Closed walks for free fermions on an infinite decorated chain of three sites per cell

Each site has one fermion mode, and the number of particles is free. H is the sum of h over all shifts of the site numbers by multiples of 3. Enclose the ground-state energy per cell, e₀, for
  (a) h = (−c₁†c₃ − 2c₁†c₅ + c₂†c₃ + c₂†c₆ + c₃†c₆ + h.c.)
  (b) h = (−c₁†c₃ + c₁†c₅ − c₂†c₃ − c₂†c₆ − c₃†c₆ + h.c.) + c₁†c₁ − c₂†c₂ + c₃†c₃
  (c) h = (−c₁†c₃ − c₁†c₅ − c₂†c₃ − c₂†c₆ + c₃†c₆ + h.c.) − c₁†c₁ − c₂†c₂ + c₃†c₃

Bounds, including intermediate ones, are rounded outwards (lower ones down, upper ones up). Percentages come from the rounded numbers as printed.

(a) Let T be the one-particle matrix, with traces per cell. Filling its negative levels gives e₀ = (tr T − S)/2, with S = tr |T|. S is bounded through the traces of powers of T, which are sums over closed walks. Here tr T = 0. Applied to each site's unit vector, T, T² and T³ give the nonzero amplitudes (with × marking repeats)
  site 1: {−2, −1}, {−3, −2, −1 ×3, 5}, {−15, −11, −3 ×3, −2 ×2, −1 ×4, 2 ×2, 3 ×2}
  site 2: {−2, 1 ×2}, {−1 ×2, 1 ×5, 3, 6}, {−15, −3, −2, −1 ×2, 1, 2 ×3, 3 ×3, 4 ×2, 10, 12}
  site 3: {−1, 1 ×4}, {−3, −2, −1, 1 ×7, 3, 5}, {−11, −3 ×2, −2, −1 ×2, 1 ×3, 2 ×2, 3, 4 ×3, 10, 11 ×2, 12}
Their squared norms add up to tr T² = 5 + 6 + 5 = 16, tr T⁴ = 41 + 52 + 55 = 148 and tr T⁶ = 411 + 556 + 699 = 1666. By Hölder's inequality, √((tr T²)³/tr T⁴) ≤ S ≤ √(n tr T²) for n sites. That is √(16³/148) ≤ S ≤ √(3·16), or 5.2607 ≤ S ≤ 6.9283.

By the rows' sums of absolute values, every level has a size x between 0 and 5. Sum over the levels a polynomial that is nonnegative there, and whose only odd power is x:
  (x − 2)²(5 − x)(x + 9) = −x⁴ + 57x² − 196x + 180, so S ≤ (−148 + 57·16 + 180·3)/196 = 326/49 ≤ 6.6531
  (x² − 5x + 5)²(x² + 10x + 30) = x⁶ − 35x⁴ + 575x² − 1250x + 750, so S ≤ (1666 − 35·148 + 575·16 + 750·3)/1250 = 6.3488
  x(x − 3)²(5 − x)(11x² + 121x + 384) = −11x⁶ + 518x⁴ − 9531x² + 17280x, so S ≥ (11·1666 − 518·148 + 9531·16)/17280 = 5231/960 ≥ 5.4489
Finally, e₀ = −S/2.

Hence −3.1744 ≤ e₀ ≤ −2.7244, a gap of 17% of the upper bound's depth below the spectrum's mean (at 0). A grid of wavevectors gives −2.977 (uncertified).

(b) Here tr T = 1. Applied to each site's unit vector, T, T² and T³ give the nonzero amplitudes
  site 1: {−1, 1 ×2}, {−2, −1, 1 ×3, 3}, {−8, −1 ×3, 1 ×5, 2 ×2, 4, 5}
  site 2: {−1 ×3, 1}, {1 ×7, 4}, {−7, −6 ×2, −2 ×3, −1 ×3, 1 ×2, 4}
  site 3: {−1 ×5, 1}, {−2, −1 ×3, 1 ×6, 6}, {−10 ×2, −8, −7, −6, −2, −1 ×6, 1, 2 ×4, 8}
So tr T² = 3 + 4 + 6 = 13, tr T⁴ = 17 + 23 + 49 = 89 and tr T⁶ = 121 + 154 + 440 = 715. By Hölder's inequality, √(13³/89) ≤ S ≤ √(3·13), or 4.9684 ≤ S ≤ 6.2450.

Now x ≤ 6:
  (x − 2)²(6 − x)(x + 10) = −x⁴ + 72x² − 256x + 240, so S ≤ (−89 + 72·13 + 240·3)/256 = 1567/256 ≤ 6.1211
  (x² − 4x + 3)²(x² + 8x + 19) = x⁶ − 23x⁴ + 235x² − 384x + 171, so S ≤ (715 − 23·89 + 235·13 + 171·3)/384 = 559/96 ≤ 5.8230
Finally, e₀ = (1 − S)/2.

Hence −2.4115 ≤ e₀ ≤ −1.9842, a gap of 17% of the upper bound's depth below the spectrum's mean (at 1/2). A grid of wavevectors gives −2.297.

(c) Here tr T = −1. Applied to each site's unit vector, T, T² and T³ give the nonzero amplitudes
  site 1: {−1 ×3}, {−1, 1 ×3, 2, 3}, {−6 ×2, −5, −2 ×2, −1 ×6, 1 ×2}
  site 2: {−1 ×4}, {−1 ×3, 1 ×4, 2, 4}, {−9, −8, −6, −4 ×2, −3, −1 ×3, 1}
  site 3: {−1 ×3, 1 ×3}, {−1 ×4, 1 ×3, 3 ×2, 6}, {−9, −8, −6, −4, −3, −2 ×2, −1 ×3, 1 ×3, 4 ×2, 12 ×2, 14}
So tr T² = 3 + 4 + 6 = 13, tr T⁴ = 17 + 27 + 61 = 105 and tr T⁶ = 113 + 226 + 736 = 1075. By Hölder's inequality, √(13³/105) ≤ S ≤ √(3·13), or 4.5742 ≤ S ≤ 6.2450.

Now x ≤ 6:
  (x − 2)²(6 − x)(x + 10) = −x⁴ + 72x² − 256x + 240, so S ≤ (−105 + 72·13 + 240·3)/256 = 1551/256 ≤ 6.0586
  (x² − 5x + 5)²(x² + 10x + 30) = x⁶ − 35x⁴ + 575x² − 1250x + 750, so S ≤ (1075 − 35·105 + 575·13 + 750·3)/1250 = 57/10 = 5.7
  x(x − 3)²(6 − x)(2x² + 24x + 81) = −2x⁶ + 117x⁴ − 2349x² + 4374x, so S ≥ (2·1075 − 117·105 + 2349·13)/4374 ≥ 4.6643
Finally, e₀ = (−1 − S)/2.

Hence −3.35 ≤ e₀ ≤ −2.8321, a gap of 22% of the upper bound's depth below the spectrum's mean (at −1/2). A grid of wavevectors gives −3.208.